A particle in an undecomino

· A · B ·
C D E F G
· H · · ·
I J K · ·

A to K are unit squares. Bound the lowest eigenvalue λ of the continuum −∇² in the lettered region, with ψ = 0 on its walls. Then bound the probabilities of some well-occupied squares.

Bounds, including those on probabilities, are rounded outwards (lower ones down, upper ones up). Gaps and the probabilities' ranges come from the printed bounds.

Enlarging the region lowers λ, so the enclosing 5×4 box gives λ ≥ π²(1/25 + 1/16) ≥ 1.011. Rounding it into a disc of the same area 11 also lowers it (Faber–Krahn), so λ ≥ 2.4048²π/11 ≥ 1.651. Along a wall-to-wall chord of length ℓ, the kinetic energy is at least π²/ℓ² per unit probability. Summed over the axis-parallel chords through a point, 1/ℓ² is 1/25 + 1/16 = 41/400 in D; 1/16 + 1/9 = 25/144 in J; 1/25 + 1/4 = 29/100 in F; 1/25 + 1 = 26/25 in C, E and G; 1/16 + 1 = 17/16 in A and H; 1/9 + 1 = 10/9 in I and K; and no less in B. So λ ≥ 41π²/400 ≥ 1.011.

The inscribed 5×1 rectangle CDEFG gives λ ≤ 26π²/25 ≤ 10.27. A better trial state mixes the normalized ground states of four rectangles, each extended by zero: u₁ on CDEFG (5×1, level 10.27), u₂ on ADHJ (1×4, level 10.49), u₃ on IJK (3×1, level 10.97) and u₄ on BF (1×2, level 12.34). Where they overlap, (∫uᵢuⱼ, ∫∇uᵢ·∇uⱼ) is (0.264, 0.268) for u₁u₂; (0.273, 0.785) for u₁u₄; (0.171, 0.295) for u₂u₃. These are rounded to the safe side, and ψ = 10u₁ + 9u₂ + 3u₃ + 3u₄ has ∫ψ² ≥ 272.134 and ∫|∇ψ|² ≤ 2197.75, so λ ≤ 8.076.

Hersch's method gives each shared edge its own number p, and adds p∫ψ² over that edge to the energy on one side and −p∫ψ² on the other, which changes nothing in total. Each square then separates into intervals with these Robin coefficients at their ends (∞ at walls), and λ is at least the lowest square's level. The table gives each interval's two coefficients and its ground state, with rounded constants and coordinates measured within the square, and adds up the exact levels, each rounded down.

square | x ends: ground state | y ends: ground state | level ≥
A | (∞, ∞): sin(πx) | (−2, ∞): sinh(1.92(1−y)) | 9.86 − 3.67 = 6.19
B | (∞, ∞): sin(πx) | (−2, ∞): sinh(1.92(1−y)) | 9.86 − 3.67 = 6.19
C | (∞, −2): sinh(1.92x) | (∞, ∞): sin(πy) | −3.67 + 9.86 = 6.19
D | (2, 1.9): cos(1.70x − 0.86) | (1.9, 2): cos(1.70y − 0.84) | 2.90 + 2.90 = 5.80
E | (−1.9, 0.3): cosh(1.96(1−x) + 0.15) | (∞, ∞): sin(πy) | −3.83 + 9.86 = 6.03
F | (−0.3, 2): sin(0.831(1−x) + 0.39) | (∞, 2): sin(2.29y) | 0.68 + 5.23 = 5.91
G | (−2, ∞): sinh(1.92(1−x)) | (∞, ∞): sin(πy) | −3.67 + 9.86 = 6.19
H | (∞, ∞): sin(πx) | (−0.2, −1.9): cosh(1.99y − 0.10) | 9.86 − 3.96 = 5.90
I | (∞, −2): sinh(1.92x) | (∞, ∞): sin(πy) | −3.67 + 9.86 = 6.19
J | (2, 2): cos(1.72x − 0.86) | (∞, 0.2): sin(1.69y) | 2.96 + 2.85 = 5.81
K | (−2, ∞): sinh(1.92(1−x)) | (∞, ∞): sin(πy) | −3.67 + 9.86 = 6.19

Hence λ ≥ 5.80, set by D. Subdividing tightens this. Each row below uses the optimal p on its grid for the lower bound, and Rayleigh–Ritz with piecewise biquadratic functions for the upper one. Graded parts grow as 1:3:5:… from both ends.

parts per side | numbers p | functions | lower | upper | gap/upper | time
1 | 10 | 21 | 5.90 | 6.74 | 12% | 7 ms
2 equal | 64 | 129 | 5.91 | 6.67 | 11% | 20 ms
4 equal | 304 | 609 | 6.19 | 6.59 | 6.1% | 40 ms
8 equal | 1312 | 2625 | 6.37 | 6.56 | 2.9% | 0.1 s
8 graded | 1312 | 2625 | 6.456 | 6.536 | 1.2% | 0.1 s
16 graded | 5440 | 10881 | 6.509 | 6.533 | 0.37% | 0.8 s

The certificate's 5.80 closes 85% of the gap between Faber–Krahn's 1.651 and the upper bound 6.533.

Add a potential ±v where the ground state has probability P. As a trial state it gives λ(±v) ≤ λ ± vP, so with λ ≤ 6.533, Hersch's lower bounds on λ(+v) and λ(−v) confine P.

place | v | λ(+v) ≥ | λ(−v) ≥ | proved range of P | best trial state
D | 1 | 7.112 | 5.818 | 57.9% to 71.5% | 65.4%
H | 2 | 6.647 | 6.249 | 5.7% to 14.2% | 9.4%
E | 2 | 6.638 | 6.268 | 5.2% to 13.3% | 8.8%
C | 2 | 6.610 | 6.331 | 3.8% to 10.1% | 6.7%